Borromean windows of AABC and its parts, in Gaussian wells

Particles move in the three-dimensional continuum at zero total momentum, with H = Σkᵢpᵢ² + gΣxᵢⱼ v(rᵢⱼ), p = −i∇ and v(r) = −exp(−r²). Here k = ħ²/2m is 1/2 for A, 1/3 for B and 1 for C, and x is 0 for AA, 1 for AB, 1.3 for AC and 1.3 for BC. Like particles are bosons. For AAB, AAC, ABC and AABC, numbered as written, bound the critical g above which H has negative spectrum. Which can be bound while none of their parts is?

Bounds are rounded outwards (lower ones down, upper ones up), which can only narrow a proved window. The table's ratios come from the printed bounds, and are also rounded outwards.

Counting nodes at zero energy shows that p² + gv first binds at g₀ ∈ [2.684, 2.6841]. So a pair binds at g₀(kᵢ + kⱼ)/x, which is in [2.236, 2.237] for AB, [3.096, 3.098] for AC and [2.752, 2.753] for BC.
If the kinetic energy T is at least Σaᵢⱼpᵢⱼ², with each pᵢⱼ conjugate to rᵢⱼ, then H ≥ 0 for g ≤ g₀ min(a/x). The naive shares (kᵢ + kⱼ)/(number of bodies − 1) drop each pair's overall motion, and Hall and Post's (kᵢ + kⱼ)(mᵢ + mⱼ)/Σm do not. Better still, take a simplex with squared edges Dᵢⱼ, put (Dⱼₗ − Dᵢₗ)/2Dᵢⱼ of each spectator's pₗ into pᵢⱼ, match T whenever pᵢ = −pⱼ and the rest vanish, and tune D until a is nearly proportional to x. Shares and their equations are exact rationals, used unrounded, and decimals of a/x are rounded down. In the other direction, a trial state has negative energy above g = ⟨T⟩/⟨−Σxv⟩.

AAB. For AB, the naive a/x = 5/12 gives 1.118, and Hall and Post's 25/42 gives 1.597. Edges D₁₂ = 49 and D₁₃ = 31 give p₁₂ = (p₁ − p₂)/2 and p₁₃ = (p₁ − p₃)/2 − (9/31)p₂. Matching needs
a₁₂ + 1.2492 a₁₃ ≈ 1
(1/4) a₁₂ + 1.0440 a₁₃ ≈ 0.8333
so T ≈ 0.004030 p₁₂² + 0.7973 (p₁₃² + p₂₃²). Now a/x ≥ 0.7972, and nothing binds up to 2.139. A Gaussian with ⟨r²⟩ ≈ (4.75, 3.00) has ⟨T⟩ ≤ 1.198 and ⟨Σxv⟩ ≤ −0.3849, so its energy is negative from g = 3.113.

AAC. For AC, the naive a/x = 15/26 gives 1.548, and Hall and Post's 9/13 gives 1.858. Edges D₁₂ = 21 and D₁₃ = 17 give p₁₂ = (p₁ − p₂)/2 and p₁₃ = (p₁ − p₃)/2 − (2/17)p₂. Matching needs
a₁₂ + 0.7630 a₁₃ ≈ 1
(1/4) a₁₂ + 1.1462 a₁₃ ≈ 1.5
so T ≈ 0.001811 p₁₂² + 1.308 (p₁₃² + p₂₃²). Now a/x ≥ 1.006, and nothing binds up to 2.700. A Gaussian with ⟨r²⟩ ≈ (3.71, 3.00) has ⟨T⟩ ≤ 1.964 and ⟨Σxv⟩ ≤ −0.5003, so its energy is negative from g = 3.926.

ABC. For AB, AC and BC, the naive a/x = (5/12, 15/26, 20/39) gives 1.118, and Hall and Post's (25/36, 15/26, 0.6837) gives 1.548. Edges D₁₂ = 35, D₁₃ = 57 and D₂₃ = 52 give p₁₂ = (p₁ − p₂)/2 − (1/14)p₃, p₁₃ = (p₁ − p₃)/2 + (17/114)p₂ and p₂₃ = (p₂ − p₃)/2 + (11/52)p₁. Matching needs
a₁₂ + 0.1231 a₁₃ + 0.0832 a₂₃ ≈ 0.8333
(16/49) a₁₂ + a₁₃ + 0.5063 a₂₃ ≈ 1.5
(9/49) a₁₂ + 0.4214 a₁₃ + a₂₃ ≈ 1.333
so T ≈ 0.6573 p₁₂² + 0.8535 p₁₃² + 0.8530 p₂₃². Now a/x ≥ (0.6572, 0.6565, 0.6561), and nothing binds up to 1.760. A Gaussian with ⟨r²⟩ ≈ (2.42, 3.56, 3.24) has ⟨T⟩ ≤ 1.745 and ⟨Σxv⟩ ≤ −0.6778, so its energy is negative from g = 2.575.

AABC. For AB, AC and BC, the naive a/x = (5/18, 5/13, 0.3418) gives 0.745, and Hall and Post's (25/48, 0.4326, 20/39) gives 1.161. Edges D₁₂ = 105, D₁₃ = 72, D₁₄ = 103 and D₃₄ = 83 give p₁₂ = (p₁ − p₂)/2, p₁₃ = (p₁ − p₃)/2 − (11/48)p₂ − (5/36)p₄, p₁₄ = (p₁ − p₄)/2 − (1/103)p₂ + (11/206)p₃ and p₃₄ = (p₃ − p₄)/2 + (31/166)(p₁ + p₂). Matching needs
a₁₂ + 1.0634 a₁₃ + 0.5196 a₁₄ ≈ 1
(1/4) a₁₂ + 1.0734 a₁₃ + 0.2034 a₁₄ + 0.0981 a₃₄ ≈ 0.8333
(1/4) a₁₂ + 0.4163 a₁₃ + 1.2404 a₁₄ + 0.4716 a₃₄ ≈ 1.5
0.2608 a₁₃ + 0.6125 a₁₄ + a₃₄ ≈ 1.333
so T ≈ 0.01509 p₁₂² + 0.5660 (p₁₃² + p₂₃²) + 0.7371 (p₁₄² + p₂₄²) + 0.7342 p₃₄². Now a/x ≥ (0.5660, 0.5669, 0.5647), and nothing binds up to 1.515. A Gaussian with ⟨r²⟩ ≈ (3.78, 2.61, 3.58, 2.89) has ⟨T⟩ ≤ 2.482 and ⟨Σxv⟩ ≤ −1.116, so its energy is negative from g = 2.225.

Sums of correlated Gaussians (their number and time in brackets) give upper bounds. A cluster also has negative spectrum once any part of it does, which gives the better upper bound 2.237 for AAB (from AB). The last column is the critical g relative to the g at which one of the cluster's pairs first binds, so it is at most 1.
cluster | critical g ≥ | ≤, small basis | ≤, large basis | ratio
AAB | 2.139 | 2.241 (8, 0.09 s) | 2.238 (32, 0.7 s) | [0.956, 1.000]
AAC | 2.700 | 3.012 (8, 0.1 s) | 2.997 (32, 0.8 s) | [0.871, 0.969]
ABC | 1.760 | 2.122 (8, 0.08 s) | 2.091 (32, 0.4 s) | [0.786, 0.936]
AABC | 1.515 | 1.898 (10, 0.2 s) | 1.886 (48, 2.6 s) | [0.677, 0.844]
For AAB no window below the pair's 2.236 is proved. AAC is bound with no bound part for 2.997 < g ≤ 3.096. ABC is bound with no bound part for 2.091 < g ≤ 2.236. AABC has negative spectrum before any pair does, but ABC is only excluded up to 1.760, so which of them binds first is undecided.